LiH³⁺ at a bond length of 1.5 in a trap: a lower bound from the local energy, built term by term

An electron moves around two fixed nuclei on the z axis: A, of charge 3, at z = −0.75, and B, of charge 1, at z = 0.75. Its distances are a from A, b from B and r from the origin. A harmonic trap of frequency 10 is centred on the origin. E is the ground-state energy. In atomic units, without the constant Coulomb energy between A and B,
  H = −∇²/2 + V, with V = −3/a − 1/b + 50r².
A large variational calculation gives E ≈ 9.53682 (computed). The task is to prove a lower bound without a basis set.

Use the prolate spheroidal coordinates λ = 2(a + b)/3 and μ = 2(a − b)/3, and let p = λ² − μ², so that λ ≥ 1, −1 ≤ μ ≤ 1 and V = 225(−1 + λ² + μ²)/8 − 16λ/(3p) + 8μ/(3p). The lowest state is unique and has no nodes, so it is a function of λ and μ. With Δ = ∇²,
  |∇λ|² = 16(λ² − 1)/(9p), |∇μ|² = 16(1 − μ²)/(9p), ∇λ·∇μ = 0, Δλ = 32λ/(9p), Δμ = −32μ/(9p).

The local energy of φ = exp(−S) is
  W = Hφ/φ = V + ΔS/2 − |∇S|²/2.
For any state ψ of this form, integration by parts gives ⟨ψ|H − W|ψ⟩ = ∫|∇ψ − ψ∇φ/φ|²/2 ≥ 0, so E ≥ inf W (Barta's inequality). Here S must be finite inside the region. It may have cusps, but no kink across a surface, which would add a delta function to W. W is concave in the coefficients of S, so optimizing them is a convex problem with one constraint for each configuration, and only a few constraints are active. Adding a multiple of f to S changes W at the rate Δf/2 − ∇S·∇f. It can raise the best bound by at most its coefficient times the sum of these rates, weighted by the active constraints' Lagrange multipliers. Limits are for ε → 0⁺. Where W diverges, the constraint is that its leading coefficient is not negative, and the rates are those of that coefficient. The rates use the printed coefficients. Multipliers and optimized values are only computed. The multipliers add up to 1, apart from those where W diverges, and negligible ones are left out. “Proved” means that W ≥ the bound, with its denominators cleared, was verified rigorously for all configurations by Bernstein subdivision. Proved bounds are rounded down, and the gaps and their percentages come from the bounds and E as printed.

Start with S = αλ + βμ, for which
  W = −8α²(λ² − 1)/(9p) − 8β²(1 − μ²)/(9p) + 225(−1 + λ² + μ²)/8 + 16(α − 3)λ/(9p) + 8(3 − 2β)μ/(9p).
With β = 0.04 and α = 6, E ≥ 4.9 is proved, which leaves a gap of 4.6 to the computed E.
At the optimum, the active constraint is:
  (1) λ = 1.082, μ = −0.04 (0.78 from A): multiplier 1

Each new term comes from a scan of simple ones, with constants sized from the variational wave function. Every candidate in turn is added, with all the coefficients roughly optimized, and one is picked by how much of the gap it closes, with a penalty for a long Δf. The other candidates shown are sampled afterwards, favouring those that gain, but leaving out any that beat it or nearly tie. Pairs of the candidates shown are tried too, though some may be skipped. A pair is kept only if it looks clearly better than those tried that include the term picked and have no tiny coefficient. The search also tries dropping a term that it added earlier, or changing any constant in it. These tries are reported only when they are adopted.

Round 1. About 45 candidates are tried for a term γf, including these:
  f = 1/(4 − μ), Δf = (32(1 − μ²)/(4 − μ)³ − 32μ/(4 − μ)²)/(9p).
  f = λμ, Δf = 0.
  f = ln(λ² + μ²), Δf = 32(2 + λ² + μ²)/(9(λ² + μ²)²).
  f = μ³, Δf = 32(μ − 2μ³)/(3p).
Two more from the sample are left out, because their weighted sums of rates are unreliable.
With all the coefficients optimized again:
  f | rate at (1) | best γ | bound
  1/(4 − μ) | 0.023 | 76 | 6.7
  λμ | −0.0034 | no gain (meaning under about 1% of what is left to gain)
  ln(λ² + μ²) | 1.2 | 1.2 | 6.1
  μ³ | −0.18 | no gain
Keep 1/(4 − μ), so that S = αλ + βμ + γ/(4 − μ).
With γ = 76, β = −4.24 and α = 6.2, E ≥ 6.6 is proved, which leaves a gap of 2.9.
At the optimum, the active constraints are:
  (1) λ = 1.085, μ = −0.03 (0.79 from A): multiplier 0.92
  (2) λ = 1.083, μ = −1 (on the axis, 0.062 from A): multiplier 0.07
  (3) λ = 1.085, μ = 1 (on the axis, 0.064 from B): multiplier 0.01
Constraint (2) lies on μ = −1, where
  W = −8α²/9 + 225λ²/8 + 8(50β + 2γ − 75)/(225(λ² − 1)) + 16(α − 3)λ/(9(λ² − 1)).

Round 2. About 45 candidates are tried for a term δf, including these:
  f = μ⁴, Δf = 64(3μ² − 5μ⁴)/(9p).
  f = ln(1.3 − μ²), Δf = (32(3μ² − 1)/(1.3 − μ²) + 64(μ⁴ − μ²)/(1.3 − μ²)²)/(9p).
  f = μ⁵, Δf = 160(2μ³ − 3μ⁵)/(9p).
  f = 1/λ², Δf = 32(1/λ² − 3/λ⁴)/(9p).
  f = λ², Δf = 32(3λ² − 1)/(9p).
  f = λμ⁴, Δf = 32λ(2μ² − 3μ⁴)/(3p).
  f = μ/λ², Δf = −32μ/(3λ⁴p).
With all the coefficients optimized again:
  f | rates at (1), (2), (3) | weighted sum | best δ | bound
  μ⁴ | 0.0082, −41, −40 | −3.3 | −0.88 | 8.17
  ln(1.3 − μ²) | −1.2, 69, 67 | 4.4 | 1.2 | 7.74
  μ⁵ | −0.00041, 51, −50 | 3.1 | 0.062 | 6.76
  1/λ² | 0.61, 3.7, 4.1 | 0.86 | 1.1 | 7.46
  λ² | 0.22, 2.0, 1.5 | 0.36 | 2.7 | 7.67
  λμ⁴ | 0.0089, −44, −44 | −3.5 | −0.94 | 8.10
  μ/λ² | −0.54, 5.1, −4.5 | −0.18 | no gain
Keep μ⁴, so that S = αλ + βμ + γ/(4 − μ) + δμ⁴.
With δ = −0.9, γ = 148, β = −8.81 and α = 6, E ≥ 8.16 is proved, which leaves a gap of 1.4.
At the optimum, the active constraints are:
  (1) λ = 1.086, μ = −0.22 (0.65 from A): multiplier 0.831
  (2) λ = 1.086, μ = 0.46 (0.47 from B): multiplier 0.16
  (3) λ = 1.09, μ = 1 (on the axis, 0.068 from B): multiplier 0.009
Constraint (3) lies on μ = 1, where
  W = −8α²/9 + 225λ²/8 − 8(18β + 2γ + 72δ − 27)/(81(λ² − 1)) + 16(α − 3)λ/(9(λ² − 1)).

Round 3. About 40 candidates are tried for a term ηf, including these:
  f = ln(λ² + μ²).
  f = 1/λ, Δf = −32/(9λ³p).
  f = μ⁵.
  f = ln(1 + λ + μ), Δf = (32(λ − μ)/(1 + λ + μ) + 16(μ² − λ²)/(1 + λ + μ)²)/(9p).
  f = λμ.
  f = λ².
One more from the sample is left out, because its weighted sum of rates is unreliable.
With all the coefficients optimized again:
  f | rates at (1), (2), (3) | weighted sum | best η | bound
  ln(λ² + μ²) | 0.566, −2.51, −9.07 | −0.013 | no gain
  1/λ | 0.21, 0.24, 1.7 | 0.23 | 3.1 | 8.84
  μ⁵ | −0.15, 0.36, −47 | −0.49 | −0.17 | 8.23
  ln(1 + λ + μ) | 0.31, −2.0, −3.3 | −0.092 | −2.2 | 8.38
  λμ | 1.12, −5.08, −10.7 | 0.022 | no gain
  λ² | 0.31, 0.37, 0.98 | 0.33 | 2.7 | 8.97
Keep λ², so that S = αλ + βμ + γ/(4 − μ) + δμ⁴ + ηλ².
With η = 2.73, δ = −0.8, γ = 148, β = −8.8 and α = 0.49, E ≥ 8.96 is proved, which leaves a gap of 0.58.
At the optimum, the active constraints are:
  (1) λ = 1, μ = −0.21 (between A and B, 0.59 from A): multiplier 0.48
  (2) λ = 1.156, μ = −0.21 (0.71 from A): multiplier 0.34
  (3) λ = 1.15, μ = 0.5 (0.49 from B): multiplier 0.17
  (4) λ = 1.14, μ = 1 (on the axis, 0.11 from B): multiplier 0.01
Constraint (1) lies on λ = 1, where
  W = (256δ + 675)μ²/24 + 16(α + 2η − 3)/(9(1 − μ²)) + 8(3 − 2β)μ/(9(1 − μ²)) − 64δμ⁴/(9(1 − μ²)) − 16γμ/(9(1 − μ²)(4 − μ)²) + 16γ/(9(4 − μ)³) − 8(β + 4δμ³ + γ/(4 − μ)²)²/9.

Round 4. About 35 candidates are tried for a term ζf, including these:
  f = μ⁶, Δf = 32(5μ⁴ − 7μ⁶)/(3p).
  f = μ²/(0.1 + μ²), Δf = (32(1 − 3μ²)/(0.1 + μ²) + 32(7μ⁴ − 5μ²)/(0.1 + μ²)² + 128(μ⁴ − μ⁶)/(0.1 + μ²)³)/(9p).
  f = μ/λ².
  f = 1/(2 − μ), Δf = (32(1 − μ²)/(2 − μ)³ − 32μ/(2 − μ)²)/(9p).
  f = μ³.
With all the coefficients optimized again:
  f | rates at (1), (2), (3), (4) | weighted sum | best ζ | bound
  μ⁶ | 0.049, 0.036, 0.34, −36 | −0.27 | −0.092 | 8.99
  μ²/(0.1 + μ²) | −4.2, −3.1, −5.5, −0.98 | −4.0 | −0.019 | 9.03
  μ/λ² | 1.9, 0.043, −1.8, 5.6 | 0.68 | no gain
  1/(2 − μ) | 0.40, 0.29, −1.6, −5.9 | −0.040 | −10 | 9.23
  μ³ | −0.97, −0.72, −1.4, −18 | −1.1 | −0.41 | 9.30
Keep μ³, so that S = αλ + βμ + γ/(4 − μ) + δμ⁴ + ηλ² + ζμ³.
With ζ = −0.4, η = 2.74, δ = −0.74, γ = 156, β = −9.405 and α = 0.44, E ≥ 9.29 is proved, which leaves a gap of 0.25.

In all, S = 0.44λ − 9.405μ + 156/(4 − μ) − 0.74μ⁴ + 2.74λ² − 0.4μ³
gives E ≥ 9.29. The gap is 5.3% of the first one. Optimized, all the terms give 9.30, and leaving out one that was added earlier would give:
  without 1/(4 − μ): 5.7
  without μ⁴: 7.68
  without λ²: 8.47